The order of the low levels of Li₂⁴⁺ at R = 3 bohr

Two electrons move in the continuum around fixed nuclei: Li(1) and Li(2) are a distance R apart, where R = 3. In atomic units Ĥ = h₁ + h₂ + 1/r₁₂, with h = −∇²/2 − 3/r_Li(1) − 3/r_Li(2). Energies omit the nuclear repulsion, 9/3 = 3. The point group is D∞h, of whose rotations about the z axis only multiples of 45° are used to sort the states. Levels are numbered 1¹Σg⁺, 2¹Σg⁺, … in each sector. How much of their order can be proved?

Bounds are rounded outwards (lower ones down, upper ones up). Gaps come from the printed numbers.

The states of h below −1.17 are counted by the eigenvalues above 1 of its Birman–Schwinger kernel. Expanding that in 1300 Sturmians, with a bound on the rest, shows that eigenvalue number 18 is at most 0.956, so there are only 17: 4×σg + 3×σu + 3×πu + πg + δg. Gaussian orbitals |i⟩ approximate those, and 3×σg + πg + 2×σu + 2×πu more allow for correlation. Bounds on their residuals prove h ≥ Σ eᵢ|i⟩⟨i| − 1.17(1 − P), where P projects on all 28. These are the main ones used below, with their radius about the centre of charge and their e:

orbital | √⟨r²⟩ | e
1σg | 1.59 | −5.512
1σu | 1.59 | −5.497
2σg | 1.39 | −2.576
1πu | 1.97 | −2.206
1πg | 2.2 | −1.933
3σg | 2.7 | −1.912
2σu | 2.9 | −1.856

Without repulsion a configuration has its bare energy, the sum of its e. A state with an electron outside P is only known to lie above −5.512 − 1.17 = −6.682, a ceiling on every bound from these orbitals. Bazley's projection restores part of the repulsion: by Cauchy–Schwarz, 1/r₁₂ is at least the operator that is (Q r₁₂ Q)⁻¹ on a set Q of configurations and 0 elsewhere, so that replacement lowers every level. Here Q holds all 784 products, and the true Ĥ in the same space gives upper bounds (22 s). Each gap is relative to the level's distance below the one-electron ion at −5.511.

level | leading configuration (uncertified) | its bare energy | lower | upper | gap
1¹Σg⁺ | (1σg)² 51% | −5.512 − 5.512 = −11.024 | −10.673 | −10.669 | 0.078%
1³Σu⁺ | 1σg 1σu over 99% | −5.512 − 5.497 = −11.009 | −10.673 | −10.669 | 0.078%
2¹Σg⁺ | (1σu)² 49% | −5.497 − 5.497 = −10.994 | −9.445 | −9.277 | 4.5%
1¹Σu⁺ | 1σg 1σu 96% | −5.512 − 5.497 = −11.009 | −9.445 | −9.277 | 4.5%
1³Σg⁺ | 1σg 2σg 96% | −5.512 − 2.576 = −8.088 | −7.545 | −7.535 | 0.49%
2³Σu⁺ | 1σu 2σg 96% | −5.497 − 2.576 = −8.073 | −7.527 | −7.518 | 0.45%
3¹Σg⁺ | 1σg 2σg 92% | −5.512 − 2.576 = −8.088 | −7.492 | −7.467 | 1.3%
2¹Σu⁺ | 1σu 2σg 92% | −5.497 − 2.576 = −8.073 | −7.486 | −7.461 | 1.3%
1³Πu | 1σg 1πu 81% | −5.512 − 2.206 = −7.718 | −7.298 | −7.293 | 0.28%
1¹Πu | 1σg 1πu 78% | −5.512 − 2.206 = −7.718 | −7.289 | −7.282 | 0.40%
1¹Πg | 1σu 1πu 76% | −5.497 − 2.206 = −7.703 | −7.286 | −7.280 | 0.34%
1³Πg | 1σu 1πu 79% | −5.497 − 2.206 = −7.703 | −7.284 | −7.279 | 0.28%
2³Σg⁺ | 1σg 3σg 59% | −5.512 − 1.912 = −7.424 | −7.135 | −7.130 | 0.31%
3¹Σu⁺ | 1σu 3σg 54% | −5.497 − 1.912 = −7.409 | −7.132 | −7.128 | 0.25%
4¹Σg⁺ | 1σg 3σg 57% | −5.512 − 1.912 = −7.424 | −7.130 | −7.125 | 0.31%
3³Σu⁺ | 1σu 3σg 54% | −5.497 − 1.912 = −7.409 | −7.128 | −7.124 | 0.25%
2³Πg | 1σg 1πg 75% | −5.512 − 1.933 = −7.445 | −6.899 | −6.868 | 2.3%
2³Πu | 1σu 1πg 76% | −5.497 − 1.933 = −7.430 | −6.890 | −6.860 | 2.2%
2¹Πg | 1σg 1πg 67% | −5.512 − 1.933 = −7.445 | −6.862 | −6.814 | 3.7%
2¹Πu | 1σu 1πg 69% | −5.497 − 1.933 = −7.430 | −6.854 | −6.807 | 3.6%
4³Σu⁺ | 1σg 2σu 50% | −5.512 − 1.856 = −7.368 | −6.813 | −6.780 | 2.6%
3³Σg⁺ | 1σu 2σu 54% | −5.497 − 1.856 = −7.353 | −6.811 | −6.778 | 2.6%

The same calculation puts every other level at −6.762 or above, so exactly 7·1 + 4·2 + 7·3 + 4·6 = 60 states lie lower, counting each level's spin and spatial degeneracy. The proved order is {1¹Σg⁺, 1³Σu⁺} < {2¹Σg⁺, 1¹Σu⁺} < 1³Σg⁺ < 2³Σu⁺ < {3¹Σg⁺, 2¹Σu⁺} < 1³Πu < {1¹Πu, 1¹Πg, 1³Πg} < {2³Σg⁺, 3¹Σu⁺, 4¹Σg⁺, 3³Σu⁺} < {2³Πg, 2³Πu, 2¹Πg, 2¹Πu, 4³Σu⁺, 3³Σg⁺}, with chains of overlapping enclosures in braces. Within braces, 2³Σg⁺ lies below 3³Σu⁺; 2³Πg lies below 2¹Πg and 2¹Πu; 2³Πu lies below 2¹Πu, 4³Σu⁺ and 3³Σg⁺; 2¹Πg lies below 4³Σu⁺ and 3³Σg⁺. Repulsion puts 3³Σu⁺ below 2¹Πg, although 1σu 3σg starts 0.036 above 1σg 1πg.

Separate Temple–Lehmann bounds with correlated Gaussians narrow 1¹Σg⁺ to [−10.6697673, −10.6697620], 1³Σu⁺ to [−10.66956560, −10.66955886], 2¹Σg⁺ to [−9.291673, −9.291660], 1¹Σu⁺ to [−9.2920328, −9.2920192], 1³Σg⁺ to [−7.537521, −7.537351], 2¹Σu⁺ to [−7.46629, −7.46618] and 3¹Σu⁺ to [−7.12967, −7.12947]. That sharpens the order to 1¹Σg⁺ < 1³Σu⁺ < 1¹Σu⁺ < 2¹Σg⁺ < 1³Σg⁺ < 2³Σu⁺ < 3¹Σg⁺ < 2¹Σu⁺ < 1³Πu < {1¹Πu, 1¹Πg, 1³Πg} < {2³Σg⁺, 4¹Σg⁺, 3¹Σu⁺, 3³Σu⁺} < {2³Πg, 2³Πu, 2¹Πg, 2¹Πu, 4³Σu⁺, 3³Σg⁺}. Within braces, 2³Σg⁺ lies below 3¹Σu⁺; 3¹Σu⁺ lies below 3³Σu⁺; 2³Πg lies below 2¹Πg and 2¹Πu; 2³Πu lies below 2¹Πu, 4³Σu⁺ and 3³Σg⁺; 2¹Πg lies below 4³Σu⁺ and 3³Σg⁺.

Where one configuration makes up at least half of both a triplet and a singlet of the same symmetry, the best of these enclosures test Hund's rule. The means are those of the pure configuration in each spin:

configuration | levels | ⟨r₁₂⟩ | ⟨1/r₁₂⟩ | singlet − triplet | lower level
1σg 1σu | 1³Σu⁺, 1¹Σu⁺ | 3.04, 0.731 | 0.338, 1.87 | [1.37752606, 1.37754640] | triplet
1σg 2σg | 1³Σg⁺, 3¹Σg⁺ | 1.99, 1.94 | 0.588, 0.687 | [0.045351, 0.070521] | triplet
1σu 2σg | 2³Σu⁺, 2¹Σu⁺ | 2.00, 1.94 | 0.590, 0.678 | [0.05171, 0.06082] | triplet
1σg 1πu | 1³Πu, 1¹Πu | 2.37, 2.30 | 0.521, 0.574 | [0.004, 0.016] | triplet
1σu 1πu | 1³Πg, 1¹Πg | 2.35, 2.33 | 0.524, 0.570 | [−0.007, 0.004] | undecided
1σg 3σg | 2³Σg⁺, 4¹Σg⁺ | 2.90, 2.87 | 0.451, 0.515 | [0.000, 0.010] | undecided
1σu 3σg | 3³Σu⁺, 3¹Σu⁺ | 2.90, 2.87 | 0.454, 0.513 | [−0.00567, −0.00147] | singlet
1σg 1πg | 2³Πg, 2¹Πg | 2.49, 2.45 | 0.531, 0.598 | [0.006, 0.085] | triplet
1σu 1πg | 2³Πu, 2¹Πu | 2.51, 2.43 | 0.529, 0.601 | [0.006, 0.083] | triplet